Certified correlations of a spin-(½, 1) Heisenberg strip with two sites, one triangle and one square per cell

Each cell n ∈ ℤ has spins aₙ and bₙ of lengths ½ and 1 (ħ = 1), and

H = Σₙ [aₙ·bₙ + aₙ·aₙ₊₁ + aₙ·aₙ₊₂ + bₙ·bₙ₊₁].

Bound the mean of O = bₙ·aₙ₊₁, averaged over n, in every ground state, and then other correlations.

Bounds, including those on probabilities, are rounded outwards (lower ones down, upper ones up). Widths and probabilities come from the printed bounds.

The spectrum of O runs from −1 to 0.5. A matrix-product state of bond dimension χ = 48 has energy at most U = −2.1824 per cell. A ground state of H is a trial state for H + tΣₙO, so if that operator's energy is at least L(t), then t⟨O⟩ ≥ L(t) − U.

For t = 1, that operator is the sum of the translates of

K = 0.75 a₂·b₂ + 0.25 a₃·b₃ + 0.55 a₂·a₃ + 0.45 a₃·a₄ + a₂·a₄ + 0.55 b₁·b₂ + 0.45 b₂·b₃ + 0.65 b₁·a₂ + 0.35 b₂·a₃.

The lowest sectors of K begin at −2.3954 for total spin ½, −2.373 for 3/2 and −1.538 for 5/2. So ⟨O⟩ ≥ (−2.396 + 2.1824)/1 ≥ −0.214.

Averaged over translations, any state's density matrix on the consecutive sites a₁, b₁, a₂, b₂, a₃, b₃, a₄, b₄, a₅ (written a₁…a₅) has equal marginals on its first and last seven spins. Minimizing the energy over all such matrices, at round values of t picked with hindsight from the optimization below, gives:

t | L(t) | ⟨O⟩
−5 | −4.594 | ≤ 0.483
−2 | −3.136 | ≤ 0.477
−1 | −2.667 | ≤ 0.485
0.1 | −2.1929 | ≥ −0.105
0.2 | −2.1603 | ≥ 0.110
0.5 | −2.124 | ≥ 0.116

With t optimized for each side, and shown rounded, the interval closes as follows. Each row rests on separate certificates, which are not printed. At infinite t, H drops out, which leaves a bound on O alone, such as an end of its spectrum. Widths are fractions of the operator's spectral range.

best cluster tried of each length, by L(0) | L(0) | best t (lower, upper) | ⟨O⟩ | width | time
a₁…a₃ | −2.75001 | 1.64, −∞ | −0.448 to 0.5 | 63% | 0.06 s
b₁…a₄ | −2.306 | 1.42, −3.5 | −0.177 to 0.489 | 44% | 0.1 s
a₁…a₄ | −2.296 | 1.5, −2.8 | −0.176 to 0.487 | 44% | 0.2 s
a₁…b₄ | −2.296 | 1.5, −2.5 | −0.176 to 0.486 | 44% | 0.5 s
a₁…a₅ | −2.231 | 0.3065, −2.0 | 0.148 to 0.477 | 22% | 4 s

Without any U, a₁…a₅ allows −1 to 0.5; with U = −1.508 (χ = 1), −0.521 to 0.5; with U = −1.939 (χ = 2), −0.207 to 0.5; with U = −2.129 (χ = 4), 0.011 to 0.493; with U = −2.162 (χ = 8), 0.087 to 0.485.

The same method bounds other means. The last two columns, from the density matrix that gives L(0) and from the trial state, are uncertified.

operator | spectral range | proved on a₁…a₅ | width | at L(0) | trial state
aₙ·bₙ | 1.5 | −0.894 to −0.321 | 38% | −0.722 | −0.743
aₙ·aₙ₊₁ | 1 | −0.401 to −0.129 | 27% | −0.312 | −0.310
aₙ·aₙ₊₂ | 1 | −0.320 to 0.215 | 54% | 0.076 | 0.082
bₙ·bₙ₊₁ | 3 | −1.423 to −1.102 | 11% | −1.272 | −1.211
bₙ·aₙ₊₁ | 1.5 | 0.148 to 0.477 | 22% | 0.396 | 0.398
bₙ·aₙ₊₂ | 1.5 | −0.491 to −0.007 | 32% | −0.278 | −0.238
bₙ·bₙ₊₂ | 3 | 0.443 to 0.973 | 18% | 0.767 | 0.624
bₙ·aₙ₊₃ | 1.5 | −0.050 to 0.448 | 33% | 0.245 | 0.149
aₙ·aₙ₊₃ | 1 | −0.246 to 0.162 | 41% | −0.035 | −0.029

These averages over n have consequences. The spins aₙ and bₙ add up to ½ with mean probability 54.7 to 93.0%. The spins bₙ and bₙ₊₁ are entangled for at least some n, as −1.102 < −1, the limit for separable states. The signs of ⟨aₙ·aₙ₊₂⟩, ⟨bₙ·aₙ₊₃⟩ and ⟨aₙ·aₙ₊₃⟩ stay open.